Zero-point energy of LiNC with the exact kinetic energy

In LiNC, let ρ₁ and ρ₂ be the vectors from the central N to Li and C, in units of 1.759 and 1.171 Å, and θ the angle between them. Put uᵢ = 1/|ρᵢ|, zᵢ = 1 − uᵢ and d = cos θ + 1. With the commonest isotopes and the centre of mass removed, in cm⁻¹,

H = −0.7766∇₁² − 1.024∇₂² − (0.6238∇₁ + 0.937∇₂)² + V₁ + V₂ + (0.7766u₁² + 1.024u₂²)(994d − 239d²) + W,
V₁ = 134000z₁² − 75000z₁³ + 200000z₁⁶,
V₂ = 596000z₂² − 358000z₂³ + 1000000z₂⁶,
W = 9700z₁z₂.

The potential was fitted to B3LYP/def2-TZVPP gradients near equilibrium, except for the sixth powers, which were added to keep each Vᵢ above most of its quadratic term. The bend had its last coefficient reduced in size, to leave it one minimum. The rounded numbers define H. Bound the lowest of its levels E₀ ≤ E₁ ≤ … with zero angular momentum. All claims are about this model, not about experiment.

Bounds, including any figure marked "at least", are rounded outwards (lower ones down, upper ones up), and the coefficients of inequalities in the safe direction. Gaps and percentages come from the printed bounds.

Three steps lead to a solvable operator below H. The term with the sum of gradients is the central N atom's kinetic energy, which is nonnegative and is dropped. By Sturm's theorem V₁ ≥ 108000z₁² and V₂ ≥ 475000z₂². And completing squares, 9700z₁z₂ ≥ −3590z₁² − 6560z₂².

At zero angular momentum ψ depends only on the lengths ρᵢ and on c = cos θ, and on ρ₁ρ₂ψ each −∇ᵢ² acts as −∂²/∂ρᵢ² + uᵢ²L², with L² = −∂_c(1 − c²)∂_c. What is left therefore separates, since both bonds see the same angular operator L² + 994d − 239d². Its lowest levels λ are at least 43.84, 130.53, 214.67 and 296.17, as found in Legendre polynomials with the potential among high degrees replaced by its minimum.

Each bond is then a Kratzer problem k(−∂²/∂ρ² + λu²) + Dz², with levels D(1 − g/n²) for g = D/k and n = v + ½ + √(g + λ + ¼), v = 0, 1, …. For N–Li, k = 0.7766 and D = 108000 − 3590 = 104410, so g ≈ 134445 and the lowest has n − √g ≈ 0.560118 and an energy of at least 318.26. For N–C, k = 1.024 and D = 475000 − 6560 = 468440, so g ≈ 457461 and the lowest has n − √g ≈ 0.532593 and an energy of at least 736.86. Adding the two bonds' energies at the same λ, for quanta (v₁, v₂, angular), gives E₀ ≥ 1055.12 from (0, 0, 0), E₁ ≥ 1210.62 from (0, 0, 1), E₂ ≥ 1361.44 from (0, 0, 2) and E₃ ≥ 1507.4 from (0, 0, 3) (100 ms).

That bound on E₀ is 497 under the best upper bound below, or 32% of E₀. In the best trial state below (uncertified), the central atom's kinetic energy accounts for 311 of it, the lowered stretching curves for 143 and the cross terms for 9; the other 34 is gained by relaxing the state.

Temple's inequality needs a bound on E₁ above E₀ ≈ 1552.2, and 1210.62 is below it. Call the separable operator H₀. The levels of H₀ + t(H − H₀) rise with t, so a lower bound at one t holds at all larger t, and for H. If at some t a level's Ritz value is under the known bound on the next, Lehmann's method bounds that level and all lower ones from below. Starting from the separable state (1, 0, 1), with 520 functions (26 s):

t | known | Ritz value of the level beneath, at this t | new bounds
0.12 | E₆ ≥ 1774.67 | 1753.0 | E₅ ≥ 1752.9
0.16 | E₅ ≥ 1752.9 | 1737.9 | E₄ ≥ 1737.8
0.28 | E₄ ≥ 1737.8 | 1724.8 | E₃ ≥ 1724.8
0.52 | E₃ ≥ 1724.8 | 1714.2 | E₂ ≥ 1714.2
0.84 | E₂ ≥ 1714.2 | 1700.1 | E₁ ≥ 1700.1

Now take ρ₁^339.6 exp(−339ρ₁) ρ₂^560.5 exp(−560ρ₂) (1 − cos θ)^30 times a polynomial in ρ₁, ρ₂ and cos θ. All integrals are rational multiples of its norm (3.2 s). The Ritz energy ε is an upper bound, and with E₁ ≥ 1700.1 and the variance σ², Temple's lower bound is ε − σ²/(1700.1 − ε), provided that the denominator is positive.

degree | functions | ε | σ² | Temple's bound | gap/E₀
0 | 1 | 1577 | 67360 | 1029 | 35%
2 | 10 | 1553 | 2983 | 1532 | 1.4%
4 | 35 | 1552.26 | 122.0 | 1551.42 | 0.054%
6 | 84 | 1552.236 | 4.681 | 1552.203 | 0.0021%
8 | 165 | 1552.23452 | 0.1456 | 1552.23352 | 6.4×10⁻⁵%
10 | 286 | 1552.23450 | 0.003565 | 1552.23447 | 1.9×10⁻⁶%

So 1552.23447 ≤ E₀ ≤ 1552.23450 for LiNC. The harmonic frequencies of this H are 2148.86, 720.32, 123.15 and 123.15, and half their sum, 1557.74, is too high by at least 5.5. The best state has ⟨z₁⟩ = 0.00428, ⟨z₂⟩ = 0.00266 and ⟨d⟩ = 0.035, uncertified.

Gaps and ratios use the printed bounds unless stated. Intermediate decimals and uncertified values are each rounded from full precision, but the half sum and the gain from relaxing use the printed ones. The final lower bound is the row of degree 10.